From DQ towards DQG, one inequality at a time: triplet IrH at 1.9 Å, (8e, 6o)

The bond is stretched from 1.55 to 1.9 Å. H is the Coulomb Hamiltonian of 8 electrons in the 6 natural orbitals of a ³A₁ CASSCF/def2-SVP (core potential on Ir) solution, with 5 inner orbitals (2 a₁, 1 a₂, 1 b₁, 1 b₂) kept full. This finite model is defined by its integrals in double precision, and its lower bounds say nothing about the continuum.

Orbitals (C2v labels; main atomic weights):
1 (b₁), 2 (b₂): Ir 5dπ
3 (a₁): σ; H 1s 62%, Ir 6s 20%
4 (a₁): Ir 5dδ
5 (a₁): σ on Ir; Ir 5d 64%, Ir 6s 35%
6 (a₁): σ*; Ir 6s 44%, H 1s 37%

The determinant Φ with occupations |222110⟩ and unpaired spins up lies at −103.9670 hartree. E is H's lowest triplet eigenvalue, in millihartree (mEh) from there, and −E will be called the correlation energy. Starting from the DQ lower bound, how much does each short violated inequality of type G buy?

Energy bounds are rounded outwards (lower ones down, upper ones up). The gaps and percentages that follow come from the printed numbers.

⟨H⟩ is linear in the one- and two-electron density matrices (the moments), so its minimum under conditions that every state obeys is a lower bound, here certified in interval arithmetic. The minimizing moments are called the optimum. With annihilators a, occupations n = a†a and their total N, ⟨B†B⟩ ≥ 0 for any linear combination B of monomials aa (D), a†a† (Q) or a†a (G). With S_z = S = 1, the sum rules are ⟨X(N↑ − 5)⟩ = ⟨X(N↓ − 3)⟩ = ⟨XS₊⟩ = 0 for X = 1 or a†a.

Full CI (27 ³A₁ functions) gives a state Ψ with the leading weights |222110⟩ 0.945, |220112⟩ 0.036, |221111⟩ 0.015, |202211⟩ 0.0012, |022211⟩ 0.0012, |221102⟩ 0.00052 and occupations 1.997, 1.997, 1.912, 1.003, 1.000, 0.092. Ψ proves E ≤ −31.8511 and is numerically exact, so a lower bound's gap to that is its own slack. DQ gives E ≥ −44.50, a gap of 40% of the correlation energy, and DQG gives E ≥ −32.0442 (0.61%, in 0.2 s). Each step below finds a few monomials that expose a violation in the last optimum, imposes the condition on all their combinations (a small block of its matrix), and minimizes again. Progress is given as a share of the way from DQ to DQG. Moments are uncertified, and those of the DQ optimum include the occupations 1.774, 1.774, 1.860, 1.082, 1.370, 0.141.

Step 1. The optimum violates G on orbital 6 [σ*]. For B = a†₆↑a₆↓, B†B = (1−n₆↑)n₆↓ = n₆↓ − n₆↑n₆↓ has the mean 0.003 in Ψ, but −0.026 in that optimum. Then E ≥ −43.33, up by 1.17, and 9.4% of the way.

Step 2. The optimum violates G on orbitals 3 [σ], 4 [Ir 5dδ] and 6 [σ*]. Take B₁ = a†₆↓a₄↓ and B₂ = a†₃↓a₄↓.
rounded mean of | Ψ | after step 1
B₁†B₁ = n₄↓(1−n₆↓) = n₄↓ − n₄↓n₆↓ | 0.003 | 0.028
B₂†B₂ = (1−n₃↓)n₄↓ = n₄↓ − n₃↓n₄↓ | 0.001 | 0.010
B₁†B₂ = −n₄↓a†₃↓a₆↓ | 0.001 | −0.062
In the last column the cross term's size exceeds the Cauchy–Schwarz limit √(0.028×0.010) = 0.017. For B = B₁ + B₂, ⟨B†B⟩ = 0.028 + 0.010 − 2×0.062 = −0.086, against 0.006 in Ψ. Then E ≥ −43.11, up by 0.22, and 11% of the way.

Step 3. The optimum violates G on orbitals 3 [σ], 5 [σ on Ir] and 6 [σ*]. Take B₁ = a†₅↓a₃↓ and B₂ = a†₅↓a₆↓.
rounded mean of | Ψ | after step 2
B₁†B₁ = n₃↓(1−n₅↓) = n₃↓ − n₃↓n₅↓ | 0.951 | 0.589
B₂†B₂ = (1−n₅↓)n₆↓ = n₆↓ − n₅↓n₆↓ | 0.041 | 0.018
B₁†B₂ = (1 − n₅↓)a†₃↓a₆↓ | 0.067 | 0.166
In the last column the cross term's size exceeds the Cauchy–Schwarz limit √(0.589×0.018) = 0.103. For B = B₁ − 3B₂, ⟨B†B⟩ = 0.589 + 9×0.018 − 6×0.166 = −0.245, against 0.918 in Ψ. Then E ≥ −42.90, up by 0.21, and 13% of the way.

Step 4. The optimum violates G on orbitals 1 [Ir 5dπ], 4 [Ir 5dδ] and 6 [σ*]. Take B₁ = a†₆↑a₄↓ and B₂ = a†₁↑a₁↓.
rounded mean of | Ψ | after step 3
B₁†B₁ = n₄↓(1−n₆↑) = n₄↓ − n₄↓n₆↑ | 0.000 | 0.009
B₂†B₂ = (1−n₁↑)n₁↓ = n₁↓ − n₁↑n₁↓ | 0.000 | −0.006
B₁†B₂ = a†₄↓a₆↑a†₁↑a₁↓ = a†₁↑a†₄↓a₆↑a₁↓ | 0.000 | −0.023
The last column's −0.006 for B₂ is already impossible, and the cross term makes it worse. For B = B₁ + B₂, ⟨B†B⟩ = 0.009 − 0.006 − 2×0.023 = −0.043, against 0.000 in Ψ. Then E ≥ −42.47, up by 0.43, and 16% of the way.

Step 5. The optimum violates G on orbitals 3 [σ], 5 [σ on Ir] and 6 [σ*]. Take B₁ = a†₆↑a₃↑, B₂ = a†₃↓a₆↓ and B₃ = a†₃↓a₅↓.
rounded mean of | Ψ | after step 4
B₁†B₁ = n₃↑(1−n₆↑) = n₃↑ − n₃↑n₆↑ | 0.949 | 0.912
B₂†B₂ = (1−n₃↓)n₆↓ = n₆↓ − n₃↓n₆↓ | 0.040 | 0.063
B₃†B₃ = (1−n₃↓)n₅↓ = n₅↓ − n₃↓n₅↓ | 0.007 | 0.036
B₁†B₂ = a†₃↑a₆↑a†₃↓a₆↓ = a†₃↑a†₃↓a₆↓a₆↑ | −0.185 | −0.210
B₁†B₃ = a†₃↑a₆↑a†₃↓a₅↓ = −a†₃↑a†₃↓a₆↑a₅↓ | 0.015 | 0.079
B₂†B₃ = (1 − n₃↓)a†₆↓a₅↓ | −0.005 | 0.043
For B = B₁ + 3B₂ − 3B₃, the last column gives ⟨B†B⟩ = 0.912 + 9×0.063 + 9×0.036 − 6×0.210 − 6×0.079 − 18×0.043 = −0.705, against 0.262 in Ψ. Then E ≥ −41.69, up by 0.78, and 23% of the way.

Step 6. The optimum violates G on orbitals 3 [σ], 4 [Ir 5dδ] and 6 [σ*]. Take B₁ = a†₃↑a₄↓ and B₂ = a†₆↑a₄↓.
rounded mean of | Ψ | after step 5
B₁†B₁ = (1−n₃↑)n₄↓ = n₄↓ − n₃↑n₄↓ | 0.000 | 0.035
B₂†B₂ = n₄↓(1−n₆↑) = n₄↓ − n₄↓n₆↑ | 0.000 | 0.003
B₁†B₂ = −n₄↓a†₆↑a₃↑ | 0.000 | −0.030
In the last column the cross term's size exceeds the Cauchy–Schwarz limit √(0.035×0.003) = 0.010. For B = B₁ + B₂, ⟨B†B⟩ = 0.035 + 0.003 − 2×0.030 = −0.022, against 0.000 in Ψ. Then E ≥ −41.64, up by 0.05, and 23% of the way.

Step 7. The optimum violates G on orbitals 2 [Ir 5dπ], 4 [Ir 5dδ] and 6 [σ*]. Take B₁ = a†₆↑a₂↓ and B₂ = a†₂↑a₄↓.
rounded mean of | Ψ | after step 6
B₁†B₁ = n₂↓(1−n₆↑) = n₂↓ − n₂↓n₆↑ | 0.949 | 0.747
B₂†B₂ = (1−n₂↑)n₄↓ = n₄↓ − n₂↑n₄↓ | 0.001 | 0.004
B₁†B₂ = a†₂↓a₆↑a†₂↑a₄↓ = a†₂↑a†₂↓a₆↑a₄↓ | 0.033 | 0.122
For B = B₁ − 4B₂, the last column gives ⟨B†B⟩ = 0.747 + 16×0.004 − 8×0.122 = −0.165, against 0.701 in Ψ. Then E ≥ −41.15, up by 0.49, and 27% of the way.

Step 8. The optimum violates G on orbitals 3 [σ], 5 [σ on Ir] and 6 [σ*]. Take B₁ = a†₅↓a₃↓, B₂ = a†₅↓a₆↓ and B₃ = a†₅↑a₆↑.
rounded mean of | Ψ | after step 7
B₁†B₁ = n₃↓(1−n₅↓) = n₃↓ − n₃↓n₅↓ | 0.951 | 0.669
B₂†B₂ = (1−n₅↓)n₆↓ = n₆↓ − n₅↓n₆↓ | 0.041 | 0.027
B₃†B₃ = (1−n₅↑)n₆↑ = n₆↑ − n₅↑n₆↑ | 0.008 | 0.019
B₁†B₂ = (1 − n₅↓)a†₃↓a₆↓ | 0.067 | 0.133
B₁†B₃ = a†₃↓a₅↓a†₅↑a₆↑ = a†₃↓a†₅↑a₆↑a₅↓ | 0.082 | 0.112
B₂†B₃ = a†₆↓a₅↓a†₅↑a₆↑ = −a†₅↑a†₆↓a₆↑a₅↓ | 0.005 | −0.008
For B = B₁ − 2B₂ − 2B₃, the last column gives ⟨B†B⟩ = 0.669 + 4×0.027 + 4×0.019 − 4×0.133 − 4×0.112 − 8×0.008 = −0.191, against 0.591 in Ψ. Then E ≥ −40.20, up by 0.95, and 35% of the way.

Step 9. The optimum violates G on orbital 3 [σ]. For B = a†₃↑a₃↓, B†B = (1−n₃↑)n₃↓ = n₃↓ − n₃↑n₃↓ has the mean 0.003 in Ψ, but −0.011 in that optimum. Then E ≥ −39.79, up by 0.41, and 38% of the way.

Step 10. The optimum violates G on orbitals 3 [σ] and 5 [σ on Ir]. Take B₁ = a†₃↑a₃↓ and B₂ = a†₅↑a₃↓.
rounded mean of | Ψ | after step 9
B₁†B₁ = (1−n₃↑)n₃↓ = n₃↓ − n₃↑n₃↓ | 0.003 | 0.000
B₂†B₂ = n₃↓(1−n₅↑) = n₃↓ − n₃↓n₅↑ | 0.000 | −0.001
B₁†B₂ = −n₃↓a†₅↑a₃↑ | 0.000 | −0.011
The last column's −0.001 for B₂ is already impossible, and the cross term makes it worse. For B = B₁ + B₂, ⟨B†B⟩ = 0.000 − 0.001 − 2×0.011 = −0.023, against 0.003 in Ψ. Then E ≥ −39.32, up by 0.47, and 42% of the way.

Some later steps, taken in the same way:
step | type | the block's lowest eigenvalue | E ≥ | of the way | gap over −E
15 | G | −0.0070 | −38.00 | 52% | 19%
20 | G | −0.011 | −37.64 | 55% | 18%
30 | G | −0.0027 | −36.91 | 61% | 16%
40 | G | −0.0047 | −36.70 | 63% | 15%

At step 10, withdrawing the block of step 1, 2, 3, 4, 5, 6, 7, 8, 9 or 10 would cost 0.03, 0.01, under 0.01, 0.58, 0.52, 0.06, 0.49, 0.59, under 0.01 or 0.47 mEh. After step 40, the whole matrix still has an eigenvalue of −0.062 in G.